Bounds on the charge gap of 1,3,5-triazine in the Hubbard model

The molecule is C₃H₃N₃, with the SMILES c1ncncn1. Its six heavy atoms, numbered in that order, have one π orbital each, and the six bonds are 1–2–3–4–5–6 and 1–6. The Hamiltonian is H = −t Σ hᵢⱼ + Σ εᵢnᵢ + U Σ nᵢ↑nᵢ↓, where hᵢⱼ = Σσ (c†ᵢσ cⱼσ + h.c.) hops along a bond. Here t = 1 and U = 6, so energies are in units of t. The site energy εᵢ is −0.5 on nitrogens 2, 4 and 6, and 0 elsewhere.

E(N) is the lowest energy of this finite lattice model with N π electrons and any spin. We bound Δ = E(7) + E(5) − 2E(6), the model's ionization energy less its electron affinity.

Bounds are rounded outwards (lower ones down, upper ones up, after a tiny safety margin that can shift even round values). Differences and percentages come from the printed numbers.

The Hückel levels are −2.2656, −1.2808 (twice), 0.7808 (twice) and 1.7656, so six free electrons close a shell below a gap of 2.0616.

energy | N = 5 | N = 6 | N = 7 | second difference
free electrons | −8.3736 | −9.6544 | −8.8736 | 2.0616
least interaction energy | 0 | 0 | 6 | 6
best determinant found (upper bounds) | −4.072 | −3.457 | 1.428 | 4.270
Lanczos vector (upper bounds) | −5.028 | −4.161 | 0.472 | 3.766

The Lanczos vectors have spins 1/2, 0 and 1/2. To prove Δ > 0, lower bounds on E(5) and E(7) must add up to more than 2×(−4.161) = −8.322. For each N we minimize ⟨H⟩ over moments for which ⟨A†B⟩ is a positive semidefinite matrix and ⟨A†(Σnᵢ − N)⟩ = 0, averaging over the six permutations of the atoms that preserve H, and verify the dual solution in interval arithmetic. For N = 5 and 7 every multiplet has a member with total Sᶻ = ½, so that is fixed too. Rung 0 draws A and B from 1, cᵢσ, nᵢ, nᵢ↑nᵢ↓, cᵢ↑cᵢ↓ and the spins Sᵢ, and each later rung adds a family, all together with adjoints, spin-rotated images and i ↔ j.

rung | added | most moments | seconds | E(5) ≥ | E(6) ≥ | E(7) ≥ | Δ ≥ | Δ ≤
0 | – | 52 | 0.3 | −8.374 | −9.501 | −2.874 | −2.926 | 14.446
1 | nᵢ↓cᵢ↑ on the 6 atoms | 72 | 0.3 | −5.992 | −4.725 | −0.492 | 1.838 | 4.894
2 | Sᶻᵢcⱼ↑ + S⁻ᵢcⱼ↓ on the 6 bonds | 132 | 0.7 | −5.503 | −4.434 | −0.003 | 2.816 | 4.312
3 | Sᶻᵢcₖ↑ + S⁻ᵢcₖ↓ on the 6 pairs i, k two bonds apart | 226 | 1.3 | −5.433 | −4.309 | 0.067 | 2.956 | 4.062
4 | Sᶻᵢ(nⱼ↓ − ½)cⱼ↑ + S⁻ᵢ(nⱼ↑ − ½)cⱼ↓ on the 6 bonds | 330 | 2.4 | −5.302 | −4.221 | 0.198 | 3.218 | 3.886
5 | Sᵢ×Sⱼ on the 6 bonds | 338 | 2.5 | −5.302 | −4.219 | 0.198 | 3.218 | 3.882
6 | c†ᵢσ cⱼσ′ and cᵢσ cⱼσ′ on the 6 bonds | 416 | 3.7 | −5.265 | −4.201 | 0.235 | 3.292 | 3.846
7 | nᵢcⱼ↑ on the 6 bonds | 544 | 6.9 | −5.223 | −4.199 | 0.277 | 3.376 | 3.842
8 | the spin-½ parts of c†cc, one factor per atom, on the 6 connected triples | 1033 | 32 | −5.173 | −4.181 | 0.327 | 3.476 | 3.806

Rung 1 is the first to prove Δ > 0. By the last, six electrons are favoured over both 5 and 7 for every chemical potential between −4.161 + 5.173 = 1.012 and 0.327 + 4.161 = 4.488. From rung 2 on, the interaction provably widens the free gap of 2.0616. Rung 3 shows that the determinants' 4.270 is too high. The last brackets on the three energies are 0.145, 0.020 and 0.145 wide, which makes that on Δ 0.330 wide, or 8.8% of the trial states' |Δ|.

Rung 8 gives these bounds when it is told less about the sector.

rung 8 with | E(5) ≥ | E(6) ≥ | E(7) ≥ | Δ ≥ | Δ ≤
no condition on Sᶻ | −5.235 | −4.181 | 0.265 | 3.352 | 3.806
only ⟨Σnᵢ⟩ = N | −5.235 | −4.181 | 0.265 | 3.352 | 3.806

These are some of the last rung's uncertified moments, with the symmetry-averaged trial states' in brackets.

moment | N = 5 | N = 6 | N = 7
⟨n₁⟩ | 0.796 (0.794) | 0.982 (0.983) | 1.130 (1.127)
⟨n₂⟩ | 0.870 (0.873) | 1.018 (1.017) | 1.204 (1.206)
Σ⟨nᵢ↑nᵢ↓⟩ | 0.231 (0.239) | 0.390 (0.387) | 1.232 (1.239)

For other values of U rung 8 gives:

U | E(5) | E(6) | E(7) | Δ ≥ | trial Δ | Δ ≤
1 | [−7.445, −7.434] | [−8.206, −8.204] | [−6.945, −6.934] | 2.018 | 2.040 | 2.044
2 | [−6.726, −6.682] | [−6.984, −6.979] | [−5.226, −5.182] | 2.006 | 2.094 | 2.104
4 | [−5.759, −5.646] | [−5.219, −5.198] | [−2.259, −2.146] | 2.378 | 2.604 | 2.646
8 | [−4.793, −4.643] | [−3.569, −3.554] | [2.707, 2.857] | 5.022 | 5.322 | 5.352
16 | [−4.089, −3.971] | [−2.567, −2.561] | [11.411, 11.529] | 12.444 | 12.680 | 12.692